Handy–Bessis bounds for the potential 5/r³ − 10/r (two dimensions, ℓ = 1)

A particle in two dimensions has H = ½p² + V(r), with V = 5/r³ − 10/r and ħ = m = 1. Its angular momentum is ℓ = 1. The continuous spectrum starts at 0. Bound the lowest level of this sector, E₀.

Bounds, including derived ones, are rounded outwards (lower ones down, upper ones up). Widths and widening factors come from the printed numbers.

The reduced radial function u obeys −0.5u″ + Uu = Eu, with U = 5r⁻³ + 0.375r⁻² − 10r⁻¹, and vanishes at the origin faster than any power. The lowest state has no node, so μₜ = ∫rᵗu dr are the moments of a positive measure. For a test function h, (H − E)h = R with
  R = −0.5h″ + (−10r⁻¹ + 0.375r⁻² + 5r⁻³ − E)h.
At E = E₀, ∫Ru dr = 0. Taking h = rᵗ for any integer t gives
  −Eμₜ − 10μₜ₋₁ − 0.125(2t + 1)(2t − 3)μₜ₋₂ + 5μₜ₋₃ = 0
With μ₀ = 1, in terms of E, μ₁ and μ₋₁,
  μ₋₃ = (−240 + 320E − 24Eμ₁ + 3209μ₋₁)/1600
  μ₋₄ = (50960 + 320E + 5096Eμ₁ + 1289μ₋₁ + 2560Eμ₋₁)/12800
  μ₋₂ = 2 + 0.2Eμ₁ − 0.075μ₋₁
  μ₋₅ = (916560 + 416320E + 91656Eμ₁ + 20480E²μ₁ + 2080829μ₋₁ + 46080Eμ₋₁)/512000

Their Hankel matrix must be positive, also when weighted by r. Where that fails, some h has R > 0, which the integral above forbids at E₀. At E = −4.5,
  h = r⁴ + 60r³ − 400r² + 800r − 340 + 20r⁻¹ + 10r⁻³
  h″ = 12r² + 360r − 800 + 40r⁻³ + 120r⁻⁵
  R = 4.5r⁴ + 260r³ − 2405.625r² + 7447.5r − 8980 + 1790r⁻¹ + 3672.5r⁻² − 1667.5r⁻³ − 56.25r⁻⁵ + 50r⁻⁶
R is positive for r > 0, with minimum 2.9 at r ≈ 1.39. As h > 0 too, the local energy E + R/h exceeds E, and E₀ > −4.5 (Barta).
At E = −3.2,
  h = r⁴ − 14r³ + 73r² − 165r + 148 − 53r⁻¹ + 5r⁻² + r⁻³
  h″ = 12r² − 84r + 146 − 106r⁻³ + 30r⁻⁴ + 12r⁻⁵
  R = 3.2r⁴ − 54.8r³ + 367.975r² − 1216.25r + 2007.975 − 1346.475r⁻¹ − 223.5r⁻² + 726.325r⁻³ − 288.125r⁻⁴ + 19.375r⁻⁵ + 5r⁻⁶
R is positive for r > 0, with minimum 0.24 at r ≈ 2.83. Here h changes sign at r ≈ 0.769 and 3.52. Kept only where h < 0, so that hR < 0, the test function is a trial state of energy below E, so E₀ < −3.2.
The table has the best bounds found as more moments are used, each with an exactly checked h. Diagonalization guides the search for E. The interval's width is relative to the first excitation energy in this sector, E₁ − E₀ ≈ 1.46.

moments | matrix size | E₀ | width | seconds
r⁻³ to r | 3 | ≥ −5.21 | — | 0.02
r⁻⁴ to r² | 4 | ≥ −5.21 | — | 0.01
r⁻⁵ to r³ | 5 | ≥ −4.32 | — | 0.02
r⁻⁶ to r⁴ | 6 | [−4.28, −3.42] | 0.59 | 0.06
r⁻⁷ to r⁵ | 7 | [−4.01, −3.52] | 0.34 | 0.06
r⁻⁸ to r⁶ | 8 | [−3.96, −3.72] | 0.16 | 0.05
r⁻⁹ to r⁷ | 9 | [−3.94, −3.80] | 0.096 | 0.08
r⁻¹¹ to r⁹ | 11 | [−3.893, −3.845] | 0.033 | 0.1
r⁻¹³ to r¹¹ | 13 | [−3.868, −3.8591] | 0.0061 | 0.1
r⁻¹⁵ to r¹³ | 15 | [−3.8622, −3.8605] | 0.0012 | 0.2
r⁻¹⁷ to r¹⁵ | 17 | [−3.86164, −3.86087] | 5.3×10⁻⁴ | 0.3
r⁻²¹ to r¹⁹ | 21 | [−3.861346, −3.861288] | 4.0×10⁻⁵ | 0.5

With moments from r⁻¹¹ to r⁹: leaving out the matrix weighted by r widens the interval to [−3.898, −3.75], by a factor of 3.1.

E₀ is concave in the coefficient of r⁻¹ in V, with slope ⟨r⁻¹⟩. The same method gives E₀ ≥ −3.985178 at −10.2 and E₀ ≥ −3.738935 at −9.8. The chords to E₀ ≤ −3.861288 at −10 put ⟨r⁻¹⟩ in [0.6117, 0.6195], and diagonalization gives 0.6156.

Let E* be the lowest level for ℓ = 2. With test functions h,
  R = −0.5h″ + (−10r⁻¹ + 1.875r⁻² + 5r⁻³ − E)h
  −Eμₜ − 10μₜ₋₁ − 0.125(2t + 3)(2t − 5)μₜ₋₂ + 5μₜ₋₃ = 0
  μ₋₃ = (−240 + 64E − 24Eμ₁ + 685μ₋₁)/320
  μ₋₄ = (52880 − 448E + 5288Eμ₁ − 14395μ₋₁ + 2560Eμ₋₁)/12800
  μ₋₂ = 2 + 0.2Eμ₁ − 0.375μ₋₁
At E = −3.8,
  h = r⁴ + 100r³ − 800r² + 2000r − 1340 + 300r⁻¹ + 10r⁻³
  h″ = 12r² + 600r − 1600 + 600r⁻³ + 120r⁻⁵
  R = 3.8r⁴ + 370r³ − 4044.125r² + 15492.5r − 25292 + 14290r⁻¹ + 4487.5r⁻² − 6399.5r⁻³ + 1400r⁻⁴ − 41.25r⁻⁵ + 50r⁻⁶
R is positive for r > 0, with minimum 15 at r ≈ 1.53. Also h > 0, so E* > −3.8.
At E = −2.8,
  h = r⁴ − 16r³ + 94r² − 237r + 236.4 − 94r⁻¹ + 10r⁻² + 2r⁻³
  h″ = 12r² − 96r + 188 − 188r⁻³ + 60r⁻⁴ + 24r⁻⁵
  R = 2.8r⁴ − 54.8r³ + 419.075r² − 1580.6r + 3034.17 − 2601.575r⁻¹ + 226.25r⁻² + 1005.35r⁻³ − 501.25r⁻⁴ + 41.75r⁻⁵ + 10r⁻⁶
R is positive for r > 0, with minimum 0.18 at r ≈ 1.08. Here h changes sign at r ≈ 0.853 and 3.83, so E* < −2.8.
Moments from r⁻²¹ to r¹⁹ put E* in [−3.302123, −3.302089], and E* − E₀ in [0.559165, 0.559257].